Two-electron density-matrix bounds for HBeAsH₂, (6e, 7o)

The model geometry is Cs, with these bond lengths in Å: Be–As 2.15; Be–H1 1.34; As–H2, As–H3 1.51. Angles: As–Be–H1 180°, H2–As–Be 90°, H2–As–H3 93°. H is the Coulomb Hamiltonian of 6 electrons in the 7 natural orbitals of a ¹A′ CASSCF/cc-pVDZ solution, with 17 inner orbitals (13 a′, 4 a″) kept full. This finite model is defined by its integrals in double precision, and its lower bounds say nothing about the continuum.

Orbitals (Cs labels; main atomic weights; outer means beyond the valence shells):
1 (a″): σ(As–H); H2/H3 1s 52%, As 4p 47%
2 (a′): σ(Be–As); As 4p 63%, H2/H3 1s 16%
3 (a′): on As; As 4p 73%, As 4s 19%
4 (a″): σ*(As–H); As 4p 51%, H2/H3 1s 43%
5 (a′): σ*(Be–As, As–H); As 4p 32%, H2/H3 1s 23%, Be 2p 17%, non-valence 14%
6 (a′): partly outer
7 (a″): outer As d

The determinant Φ with occupations |2220000⟩ lies at −2250.5401 hartree. E is H's lowest singlet eigenvalue, in millihartree (mEh) from there, and −E will be called the correlation energy. How closely does each positivity condition bound E, and what does it forbid?

Energy bounds are rounded outwards (lower ones down, upper ones up). The gaps and percentages that follow come from the printed numbers, and are rounded down where marked ≥.

⟨H⟩ is linear in the one- and two-electron density matrices (the moments), so its minimum under conditions that every state obeys is a lower bound, here certified in interval arithmetic. The minimizing moments are called the optimum. With annihilators a, occupations n = a†a and their total N, ⟨B†B⟩ ≥ 0 for any linear combination B of monomials aa (D), a†a† (Q) or a†a (G). For aaa (T1) or a†aa (T2), the three-electron terms cancel in ⟨B†B + BB†⟩ ≥ 0. The moments are spin-invariant, and obey the sum rules ⟨X(N − 6)⟩ = ⟨XS_z⟩ = 0 for X = 1 or a†a. So the 6 electrons form 6 singlet and 9 triplet pairs, and the 8 holes 10 and 18. The 353 distinct moments fill blocks of these sizes.
operators | A′ | A″
D, Q, spin 0 | 16 | 12
D, Q, spin 1 | 9 | 12
G, spin 0 | 25 | 24
G, spin 1 | 25 | 24
T1, spin 1/2 | 56 | 56
T1, spin 3/2 | 16 | 19
T2, spin 1/2 | 172 | 171
T2, spin 3/2 | 72 | 75

H couples Φ by V = 67 mEh to a function with occupations |2200200⟩ that lies Δ = 791 above it, so those two alone reach about Δ/2 − √(V² + Δ²/4) = −5.6. Full CI (254 ¹A′ functions) gives a state Ψ with the leading weights |2220000⟩ 0.952, |2200200⟩ 0.0048, |2110110⟩ 0.0045, |0222000⟩ 0.0042, |1121100⟩ 0.0040, |2200020⟩ 0.0030 and occupations 1.975, 1.970, 1.957, 0.034, 0.032, 0.017, 0.015. Ψ proves E ≤ −56.3072 and is numerically exact, so a lower bound's gap to that is its own slack. Among cheaper upper bounds, CISD (49 functions) gives −54.60, CISDT (131 functions) gives −54.93 and CISDTQ (218 functions) gives −56.2918.

In the ladder, Pauli caps each spin orbital at one electron. An eigenvalue is the least value of a condition's mean square over B with coefficients of norm 1, and the last column has those below −10⁻⁵ of the next two conditions, at each optimum.
conditions | E ≥ | gap | gap over −E | seconds | eigenvalues
D | −636 | 579.6928 | 1030% | 0.03 | Q −1.6, G −4.9
D+Pauli | −578 | 521.6928 | 927% | 0.03 | Q −1.0, G −1.8
DQ | −252.3 | 195.9928 | 348% | 0.04 | G −0.53, T1 −0.16
DG | −70.14 | 13.8328 | 25% | 0.06 | Q −0.030, T1 −0.029
DQG | −67.13 | 10.8228 | 19% | 0.08 | T1 −0.010, T2 −0.015
DQG+T1 | −58.87 | 2.5628 | 4.6% | 0.2 | T2 −0.0030
DQG+T2 | −56.4897 | 0.1825 | 0.32% | 1.0 | –
DQG+T1+T2 | −56.4897 | 0.1825 | 0.32% | 1.3 | –

D alone lets orbital 1 [σ(As–H)] hold 2.74 electrons, and Pauli closes 10% of the D gap.

The D+Pauli optimum violates Q, for example on orbital 3 [on As]. For B = a†₃↑a†₃↓, B†B = (1−n₃↑)(1−n₃↓) = 1 − n₃↑ − n₃↓ + n₃↑n₃↓ has the mean 0.013 in Ψ, but −0.794 in that optimum. In all, Q closes 62% of the D+Pauli gap. Imposing this inequality alone gives E ≥ −534, or 14% of the gain from Q.

The DQ optimum violates G, for example on orbitals 5 [σ*(Be–As, As–H)] and 7 [outer As d]. Take B₁ = a†₇↓a₅↓ and B₂ = a†₅↑a₇↑.
rounded mean of | Ψ | DQ
B₁†B₁ = n₅↓(1−n₇↓) = n₅↓ − n₅↓n₇↓ | 0.015 | 0.007
B₂†B₂ = (1−n₅↑)n₇↑ = n₇↑ − n₅↑n₇↑ | 0.006 | −0.003
B₁†B₂ = a†₅↓a₇↓a†₅↑a₇↑ = a†₅↑a†₅↓a₇↓a₇↑ | 0.005 | 0.058
The last column's −0.003 for B₂ is already impossible, and the cross term makes it worse. For B = B₁ − B₂, ⟨B†B⟩ = 0.007 − 0.003 − 2×0.058 = −0.112, against 0.011 in Ψ. In all, G closes 94% of the DQ gap. Imposing this 2×2 block alone gives E ≥ −245.4, or 3.7% of the gain from G. All of G on these 2 orbitals gives E ≥ −244.7, or 4.1% of that gain.

The DG optimum violates Q, for example on orbitals 1 [σ(As–H)] and 4 [σ*(As–H)]. Take B₁ = a†₄↑a†₄↓ and B₂ = a†₁↑a†₁↓.
rounded mean of | Ψ | DG
B₁†B₁ = (1−n₄↑)(1−n₄↓) = 1 − n₄↑ − n₄↓ + n₄↑n₄↓ | 0.977 | 0.978
B₂†B₂ = (1−n₁↑)(1−n₁↓) = 1 − n₁↑ − n₁↓ + n₁↑n₁↓ | 0.006 | 0.007
B₁†B₂ = a₄↓a₄↑a†₁↑a†₁↓ = a†₁↑a†₁↓a₄↓a₄↑ | −0.065 | −0.100
In the last column the cross term's size exceeds the Cauchy–Schwarz limit √(0.978×0.007) = 0.083. For B = B₁ + 8B₂, ⟨B†B⟩ = 0.978 + 64×0.007 − 16×0.100 = −0.174, against 0.321 in Ψ. In all, Q closes 22% of the DG gap. Imposing this 2×2 block alone gives E ≥ −70.08, or 2.0% of the gain from Q. All of Q on these 2 orbitals gives E ≥ −70.08, or 2.0% of that gain.

The DQG optimum violates T1, for example on orbitals 1 [σ(As–H)], 2 [σ(Be–As)], 3 [on As] and 4 [σ*(As–H)]. Take B₁ = a₄↑a₂↑a₁↑ and B₂ = a₄↑a₃↑a₁↑ (braces are anticommutators).
rounded mean of | Ψ | DQG
{B₁†, B₁} = n₁↑n₂↑n₄↑ + (1−n₁↑)(1−n₂↑)(1−n₄↑) = 1 − n₁↑ − n₂↑ − n₄↑ + n₁↑n₂↑ + n₁↑n₄↑ + n₂↑n₄↑ | 0.0053 | 0.0041
{B₂†, B₂} = n₁↑n₃↑n₄↑ + (1−n₁↑)(1−n₃↑)(1−n₄↑) | 0.0051 | 0.0031
{B₁†, B₂} = [n₁↑n₄↑ − (1−n₁↑)(1−n₄↑)]a†₂↑a₃↑ = −(1 − n₁↑ − n₄↑)a†₂↑a₃↑ | 0.0045 | 0.0065
In the last column the cross term's size exceeds the Cauchy–Schwarz limit √(0.0041×0.0031) = 0.0036. For B = B₁ − B₂, ⟨B†B + BB†⟩ = 0.0041 + 0.0031 − 2×0.0065 = −0.0058, against 0.0014 in Ψ. In all, T1 closes 76% of the DQG gap. Imposing this 2×2 block alone gives E ≥ −66.64, or 5.9% of the gain from T1. All of T1 on these 4 orbitals gives E ≥ −66.57, or 6.8% of that gain.

The DQG optimum violates T2, for example on orbitals 1 [σ(As–H)], 2 [σ(Be–As)], 3 [on As] and 4 [σ*(As–H)]. Take B₁ = a†₃↑a₄↑a₁↑ and B₂ = a†₂↑a₄↑a₁↑.
rounded mean of | Ψ | DQG
{B₁†, B₁} = n₁↑(1−n₃↑)n₄↑ + (1−n₁↑)n₃↑(1−n₄↑) = n₃↑ − n₁↑n₃↑ + n₁↑n₄↑ − n₃↑n₄↑ | 0.0099 | 0.0050
{B₂†, B₂} = n₁↑(1−n₂↑)n₄↑ + (1−n₁↑)n₂↑(1−n₄↑) | 0.0097 | 0.0040
{B₁†, B₂} = −[n₁↑n₄↑ − (1−n₁↑)(1−n₄↑)]a†₂↑a₃↑ = (1 − n₁↑ − n₄↑)a†₂↑a₃↑ | −0.0045 | −0.0065
In the last column the cross term's size exceeds the Cauchy–Schwarz limit √(0.0050×0.0040) = 0.0045. For B = B₁ + B₂, ⟨B†B + BB†⟩ = 0.0050 + 0.0040 − 2×0.0065 = −0.0040, against 0.0106 in Ψ. In all, T2 closes 98% of the DQG gap. Imposing this 2×2 block alone gives E ≥ −67.03, or 0.9% of the gain from T2. All of T2 on these 4 orbitals gives E ≥ −66.52, or 5.7% of that gain.

The DQG+T1 optimum violates T2, for example on orbitals 2 [σ(Be–As)], 3 [on As], 5 [σ*(Be–As, As–H)] and 6 [partly outer]. Take B₁ = a†₆↓a₅↑a₂↑ and B₂ = a†₆↓a₆↑a₃↑.
rounded mean of | Ψ | DQG+T1
{B₁†, B₁} = n₂↑n₅↑(1−n₆↓) + (1−n₂↑)(1−n₅↑)n₆↓ = n₆↓ + n₂↑n₅↑ − n₂↑n₆↓ − n₅↑n₆↓ | 0.00986 | 0.01024
{B₂†, B₂} = n₃↑n₆↑(1−n₆↓) + (1−n₃↑)(1−n₆↑)n₆↓ | 0.00120 | 0.00051
{B₁†, B₂} = [(1−n₆↓) + n₆↓]a†₂↑a†₅↑a₆↑a₃↑ = a†₂↑a†₅↑a₆↑a₃↑ | 0.00243 | 0.00245
In the last column the cross term's size exceeds the Cauchy–Schwarz limit √(0.01024×0.00051) = 0.00229. For B = B₁ − 4B₂, ⟨B†B + BB†⟩ = 0.01024 + 16×0.00051 − 8×0.00245 = −0.00120, against 0.00962 in Ψ. In all, T2 closes 93% of the DQG+T1 gap. Imposing this 2×2 block alone gains next to nothing. All of T2 on these 4 orbitals gives E ≥ −58.83, or 1.7% of the gain from T2.

The optima's moments, here and above, are uncertified. In this selection, n with no arrow counts both spins, and S is an orbital's spin.
rounded mean of | Ψ | DQG+T1+T2 | DQG+T1 | DQG | DQ
n₁ | 1.975 | 1.975 | 1.973 | 1.967 | 1.851
n₂ | 1.970 | 1.970 | 1.968 | 1.962 | 1.835
n₃ | 1.957 | 1.957 | 1.954 | 1.951 | 1.833
n₄ | 0.034 | 0.034 | 0.037 | 0.038 | 0.148
n₅ | 0.032 | 0.032 | 0.034 | 0.039 | 0.123
n₆ | 0.017 | 0.017 | 0.017 | 0.021 | 0.106
n₇ | 0.015 | 0.015 | 0.016 | 0.022 | 0.104
a†₅↑a†₅↓a₃↓a₃↑ | −0.069 | −0.069 | −0.071 | −0.076 | −0.175
a†₄↑a†₄↓a₁↓a₁↑ | −0.065 | −0.065 | −0.073 | −0.091 | −0.191
a†₆↑a†₆↓a₃↓a₃↑ | −0.055 | −0.056 | −0.062 | −0.073 | −0.200
S₃·S₆ | −0.005 | −0.005 | −0.004 | −0.004 | −0.004
S₄·S₅ | −0.004 | −0.004 | −0.003 | −0.005 | −0.054

So −56.4897 ≤ E ≤ −56.3072. CISD provably holds at least 54.60/67.13 ≥ 81.3% of the correlation energy by DQG, and 54.60/56.4897 ≥ 96.6% by DQG+T1+T2.